Six particles with anharmonic springs in one dimension: the lowest level of each permutation symmetry

Six particles of equal mass move in the one-dimensional continuum at zero total momentum, with H = Σpᵢ²/2m + Σv(rᵢⱼ) over 15 pairs and v(r) = r² + 0.1 r⁴. Units are ħ = m = 1. Functions of their positions are sorted by Young diagrams, from the symmetric [6] to the antisymmetric [1,1,1,1,1,1]. Bound the bottom E of the spectrum for each diagram. Which orderings follow?

Bounds and ranges are rounded outwards (lower ends down, upper ends up). Gaps come from the printed numbers.

Pairs. At zero total momentum H is the sum over pairs of ap² + v with a = 2/6 (Hall–Post), so an even pair is above that operator's lowest even level, and an odd pair above its lowest odd one. These are at least 0.600 and 1.841. On average, even pairs outnumber odd ones by the diagram's content, Σ(column − row).
Stars. H is also half the sum, over each choice of a central particle, of the others moving independently around it in ap² + v with a = 1/5 (Lévy-Leblond). They must fill its levels as if each column of the diagram were one kind of fermion. Let Fₙ be the sum of the lowest n, and F′ₙ the same for particles that must vanish at the centre, which see each odd level twice. A column of length n then contributes [(6 − n)Fₙ + nF′ₙ₋₁]/2. The lowest states are at or above 0.461, 1.409, 2.405, 3.443, 4.520 and 5.632.
diagram | content | even, odd pairs | pairs: E ≥ | star sum | stars: E ≥
[6] | 15 | 15, 0 | 9.00 | 15 F₁ | 6.91
[5,1] | 9 | 12, 3 | 12.72 | 2 F₂ + F′₁ + 10 F₁ | 9.75
[4,2] | 5 | 10, 5 | 15.20 | 4 F₂ + 2 F′₁ + 5 F₁ | 12.60
[4,1,1] | 3 | 9, 6 | 16.44 | 1.5 F₃ + 1.5 F′₂ + 7.5 F₁ | 14.09
[3,3] | 3 | 9, 6 | 16.44 | 6 F₂ + 3 F′₁ | 15.44
[3,2,1] | 0 | 7.5, 7.5 | 18.30 | 1.5 F₃ + 1.5 F′₂ + 2 F₂ + F′₁ + 2.5 F₁ | 16.94
[3,1,1,1] | −3 | 6, 9 | 20.16 | F₄ + 2 F′₃ + 5 F₁ | 22.54
[2,2,2] | −3 | 6, 9 | 20.16 | 3 F₃ + 3 F′₂ | 21.27
[2,2,1,1] | −5 | 5, 10 | 21.41 | F₄ + 2 F′₃ + 2 F₂ + F′₁ | 25.38
[2,1,1,1,1] | −9 | 3, 12 | 23.89 | 0.5 F₅ + 2.5 F′₄ + 2.5 F₁ | 31.53
[1,1,1,1,1,1] | −15 | 0, 15 | 27.61 | 3 F′₅ | 46.00
Stars beat pairs for [3,1,1,1], [2,2,2], [2,2,1,1], [2,1,1,1,1] and [1,1,1,1,1,1].

Upper bounds come from one determinant for each column, a product that has exactly that symmetry because the columns fill nested sets of oscillator orbitals, the lowest being exp(−r²/2s). With Q quanta, their internal kinetic energy is (Q + 2.5)/2s, and their potential energy is a sum of Talmi integrals Iₖ, the means of v in the densities r²ᵏ exp(−r²/2s). As v is convex in r², any tangent α + λr² lies below it, and that solvable problem bounds E from the same side (envelope theory). The gap to the best lower bound is relative to the trial state's kinetic energy.
diagram | Q | ⟨V⟩ | s | E ≤ | envelope: E ≥ | gap
[6] | 0 | 15I₀ | 0.268 | 9.01 | 8.78 | 0.21%
[5,1] | 1 | 12I₀ + 3I₁ | 0.263 | 12.74 | 12.36 | 0.30%
[4,2] | 2 | (39/4)I₀ + (9/2)I₁ + (3/4)I₂ | 0.26 | 16.51 | 15.97 | 6.2%
[4,1,1] | 3 | (69/8)I₀ + (45/8)I₁ − (9/8)I₂ + (15/8)I₃ | 0.254 | 20.43 | 19.62 | 7.5%
[3,3] | 3 | (33/4)I₀ + (9/2)I₁ + (9/4)I₂ | 0.257 | 20.32 | 19.62 | 6.5%
[3,2,1] | 4 | (111/16)I₀ + (111/16)I₁ − (27/16)I₂ + (45/16)I₃ | 0.252 | 24.27 | 23.30 | 7.5%
[3,1,1,1] | 6 | (43/8)I₀ + (595/64)I₁ − (141/16)I₂ + (485/32)I₃ − (175/16)I₄ + (315/64)I₅ | 0.244 | 32.39 | 30.77 | 9.3%
[2,2,2] | 6 | (321/64)I₀ + (129/16)I₁ − (81/32)I₂ + (45/16)I₃ + (105/64)I₄ | 0.246 | 32.17 | 30.77 | 8.1%
[2,2,1,1] | 7 | (135/32)I₀ + (651/64)I₁ − 9I₂ + (465/32)I₃ − (315/32)I₄ + (315/64)I₅ | 0.242 | 36.33 | 34.54 | 9.1%
[2,1,1,1,1] | 10 | a sum up to I₇ | 0.233 | 48.95 | 46.07 | 11%
[1,1,1,1,1,1] | 15 | a sum up to I₉ | 0.223 | 70.49 | 65.84 | 12%

What follows. The bounds order 53 of the 55 pairs of diagrams, through chains of these steps: [6] is below [5,1]; [5,1] is below [4,2]; [4,2] is below [4,1,1] and [3,3]; [4,1,1] and [3,3] are below [3,2,1]; [3,2,1] is below [3,1,1,1] and [2,2,2]; [3,1,1,1] and [2,2,2] are below [2,2,1,1]; and more. The step from [6] to [5,1] costs between 3.710 and 3.740.